An electron and a repulsive charge in a disc with a magnetic field, a flux line and a Robin wall: local-energy bounds

In effective atomic units, H = ½(−i∇ + A)² + 1/r acts in the 2D continuum region r < 1.5, with ∂ψ/∂r = 0.25ψ at r = 1.5. The vector potential A_φ = 2r + 0.5/r describes a uniform field B = 4 and a line of 0.5 flux quanta at the centre. States go as e^(imφ). The wave function is regular at r = 0. Bound E, the lowest level with m = 0, from both sides. Levels are counted within that sector.

Bounds, including intermediate ones, are rounded outwards (lower ones down, upper ones up). Gaps and shortfalls come from the printed numbers.

Here ½(m/r + A_φ)² = 0.125/r² + 1 + 2r², so the kinetic energy has angular momentum 1/2. Since 1/r + 1 + 2r² ≥ 3.37, and the lowest level without it is at least 0.08127, E ≥ 3.451.

Put r = 1.5x and write the radial function as r^(1/2) f(x). On 0 < x < 1,
  Hf = [−4x f″ − 8f′ + (12 + 18x + 81x³)f]/(18x).
The boundary condition is f′(1) = −(1/8)f(1). If f > 0 inside, E lies between the extremes of the local energy e = Hf/f (Barta). For e to stay finite, f needs f′(0) = (3/2)f(0) (the cusp).

For f = a₀ + a₁x + a₂x² that means 3a₀ − 2a₁ = 0 and a₀ + 9a₁ + 17a₂ = 0, so f = 34 + 51x − 29x². Then e = (640 + 190x + 744x² + 1377x³ − 783x⁴)/(204 + 306x − 174x²), which is least near x = 0.21 and greatest at x = 1, so 2.77 ≤ E ≤ 271/42.

Degree 3 allows:
  f = 8 + 12x − 23x² + 11x³,
  f′ = 12 − 46x + 33x²,
  f″ = −46 + 66x,
  18x·Hf = 840x − 588x² + 366x³ + 1170x⁴ − 1863x⁵ + 891x⁶,
  e = (280 − 196x + 122x² + 390x³ − 621x⁴ + 297x⁵)/(48 + 72x − 138x² + 66x³).
Expand both polynomials in x^j(1 − x)^(5 − j):
j | numerator | denominator | ratio
0 | 280 | 48 | 5.83
1 | 1204 | 312 | 3.86
2 | 2138 | 630 | 3.39
3 | 2380 | 564 | 4.22
4 | 1141 | 246 | 4.64
5 | 272 | 48 | 5.67
The denominators are positive, so f has no other zero and e is a weighted mean of the ratios. Rows 2 and 0, rounded outwards, prove 3.39 ≤ E ≤ 5.84. Subdivision sharpens that to 3.95 ≤ E ≤ 5.84, with e least near x = 0.41.

Degree 5 does better:
  f = 10 + 15x − 19x² − 24x³ + 36x⁴ − 10x⁵,
  f′ = 15 − 38x − 72x² + 144x³ − 50x⁴,
  f″ = −38 − 144x + 432x² − 200x³,
  18x·Hf = 816x + 1194x² − 2700x³ + 2415x⁴ − 1011x⁵ − 2124x⁶ + 2916x⁷ − 810x⁸,
  e = (272 + 398x − 900x² + 805x³ − 337x⁴ − 708x⁵ + 972x⁶ − 270x⁷)/(60 + 90x − 114x² − 144x³ + 216x⁴ − 60x⁵).
Expand both polynomials in x^j(1 − x)^(7 − j):
j | numerator | denominator | ratio
0 | 272 | 60 | 4.533
1 | 2302 | 510 | 4.514
2 | 7200 | 1686 | 4.270
3 | 11795 | 2736 | 4.311
4 | 11363 | 2400 | 4.735
5 | 5793 | 1194 | 4.852
6 | 1557 | 342 | 4.553
7 | 232 | 48 | 4.833
Rows 2 and 5 prove 4.270 ≤ E ≤ 4.852. Subdivision sharpens that to 4.408 ≤ E ≤ 4.834, with e least near x = 0.28.

The next level in the sector is Δ ≈ 4.34 higher. Polynomials fitted to flatten e about a numerical solution's energy, checked exactly, give:
degree | lower | upper | gap/Δ | seconds
4 | 4.28 | 4.90 | 0.14 | 0.007
6 | 4.598 | 4.671 | 0.017 | 0.01
8 | 4.6336 | 4.6361 | 5.8e-4 | 0.01
10 | 4.63481 | 4.63493 | 2.8e-5 | 0.02
13 | 4.63486926 | 4.63487002 | 1.8e-7 | 0.03

At E ≈ 4.635 the eigenfunction's series begins 1 + 1.5x − 1.98x² − 2.54x³ + 2.25x⁴ + 2.62x⁵, and f/10 begins 1 + 1.5x − 1.9x² − 2.4x³ + 3.6x⁴ − x⁵. The printed f of degree 5 has ⟨r⟩ ≈ 1.039, against 1.023 for the eigenfunction (both uncertified). Its bounds are 0.098 Δ apart, while its mean energy is only 6.8e-4 Δ above E (from unrounded values). The comparison bound falls short of the best upper bound by 0.27 Δ (potential's minimum).

Local-energy bounds on the lowest level at five values of m:
m | lower | upper
1 | 7.8416 | 7.8417
0 | 4.6348 | 4.6349
−1 | 2.6348 | 2.6349
−2 | 1.8416 | 1.8417
−3 | 1.5550 | 1.5551
So E lies above the lowest levels of m = −1, −2 and −3, and below every level of m = 1.